A pseudospin-9/2 Bose gas with collision energies 5, 5, 0, 3, 5: bounds for all particle numbers

N bosons share the 10 states of a pseudospin f = 9/2, such as the lowest Landau level of a sphere with 9 vortices. With n_F the number of pairs of total spin F = 1, 3, 5, 7, 9,
H = 5 n₁ + 5 n₃ + 3 n₇ + 5 n₉.
Bound the ground-state energy E_N for every N, and the energy per pair e = lim 2E_N/N².

Bounds are rounded outwards (lower ones down, upper ones up). Gaps and percentages come from the printed numbers, and pair fractions are rounded to sum to 1.

The energy per pair is linear in the fractions x_F of pairs with each F, and any condensate bounds it from above. In one Zeeman state the x_F are squared Clebsch–Gordan coefficients, and the energies are about 5 for |9/2⟩, 4.059 for |7/2⟩, 2.878 for |5/2⟩, 3.688 for |3/2⟩ and 3.847 for |1/2⟩. The lowest has x = (0, 0, 21/65, 56/221, 36/85). Among all superpositions of two Zeeman states, the following have the two lowest interior minima. The state √p |9/2⟩ + √(1 − p) |−5/2⟩ has at most 5 p² + (636/221) (1 − p)² + 4.1490 p(1 − p), which is at most 2.705 at p = 0.215. The state √p |9/2⟩ + √(1 − p) |−3/2⟩ has at most 5 p² + 3.6880 (1 − p)² + (6650/2431) p(1 − p), which is at most 2.784 at p = 0.39. Varying all 10 amplitudes gives e ≤ 2.705, with x ≈ (0, 0.116, 0.381, 0.195, 0.308).

For k = 1, …, 9, the rank-k multipole's square, N + 2 Σ R_k(F) n_F with the 6j symbol R_k(F) = 10{9/2 9/2 F; 9/2 9/2 k}, isn't negative. So G_k = Σ R_k(F) x_F ≥ −1/(N − 1), which tends to 0. Minimizing over the x_F under such conditions bounds e from below. Start from e ≥ 0 at x₅ = 1, and each time impose the violated one that gains most. Bounds come from the unrounded minima.
1. G₁ = (−95 x₁ − 75 x₃ − 39 x₅ + 13 x₇ + 81 x₉)/99 is −13/33 there. Imposing G₁ ≥ 0 gives e ≥ 1.625, at x₅ = 27/40 and x₉ = 13/40. In its place, G₅ (which was −0.40) would give 1.422, G₂ (which was −0.29) would give 1.233 and G₄ (which was −0.020) would give 0.160.
2. G₅ = (−338 x₁ + 387 x₃ − 339 x₅ + 376 x₇ + 36 x₉)/858 is −0.253 there. Imposing G₅ ≥ 0 gives e ≥ 1.952, at x₅ ≈ 0.452, x₇ ≈ 0.393 and x₉ ≈ 0.155. In its place, G₂ (which was −0.017) would give 1.705.
3. G₂ = (58 x₁ + 23 x₃ − 19 x₅ − 32 x₇ + 36 x₉)/66 is −0.236 there. Imposing G₂ ≥ 0 gives e ≥ 2.666, at x₃ ≈ 0.137, x₅ ≈ 0.392, x₇ ≈ 0.186 and x₉ ≈ 0.285.
All 9 now hold. As Σ x_F = 1,
5 x₁ + 5 x₃ + 3 x₇ + 5 x₉ = 6482/2431 + (141/221) G₁ + (133/34) G₅ + (1335/442) G₂ + (405/221) x₁,
so for every N, (6482/2431) N(N − 1) − (1673/221) N ≤ 2E_N ≤ 2.705 N(N − 1).

Unrounded, the best condensate has, for k ≤ 8, G₁ ≈ 0.040, G₂ ≈ 0.0039, G₃ ≈ 0.22, G₄ ≈ 0.035, G₅ ≈ 0.00030, G₆ ≈ 0.084, G₇ ≈ 0.16, G₈ ≈ 0.15. With its energy rounded up to 2.705, the excess of 0.039 over 2.666 comes from the certificate's terms (multiplier times value in the unrounded state), led by (141/221)·0.0398 for G₁ (65%), (1335/442)·0.00391 for G₂ (30%) and (133/34)·0.000301 for G₅ (3%). The other 2% is rounding.

Any q of the bosons have at least the q-particle ground energy, so that energy per pair also bounds e. It can be taken for the plain H, or after subtracting the best multiples of the G_k.
q | levels | e ≥, plain | e ≥, with G_k | gap | time
2 | 5 | 0.000 | 2.666 | 5.2% | <1 ms
3 | 15 | 1.111 | 2.666 | 5.2% | 0.1 s
4 | 43 | 1.432 | 2.666 | 5.2% | 0.1 s
6 | 227 | 2.039 | 2.666 | 5.2% | 0.5 s
8 | 910 | 2.227 | 2.666 | 5.2% | 2 s
Gaps are shares of 38/11 − 2.705, the gain over the mean pair energy. So 2.666 ≤ e ≤ 2.705. With the energy capped at that upper bound, the linear program proves that the optimal condensate has x₁ ≤ 0.022 and a spin per boson, √(24.75 G₁), of at most 1.23.

At finite N, the bounds on E_N are:
N | ≥ (same certificate) | ≥ (linear program at this N) | ≤ (diagonalization) | ≤ (condensate)
5 | 7.7 | 7.7 | 19.2 | 27.1
6 | 17.2 | 17.2 | 30.6 | 40.6
8 | 44.3 | 44.3 | 62.4 | 75.8
9 | 61.9 | 61.9 | 82.4 | 97.4
12 | 130.5 | 130.5 | 158.8 | 178.6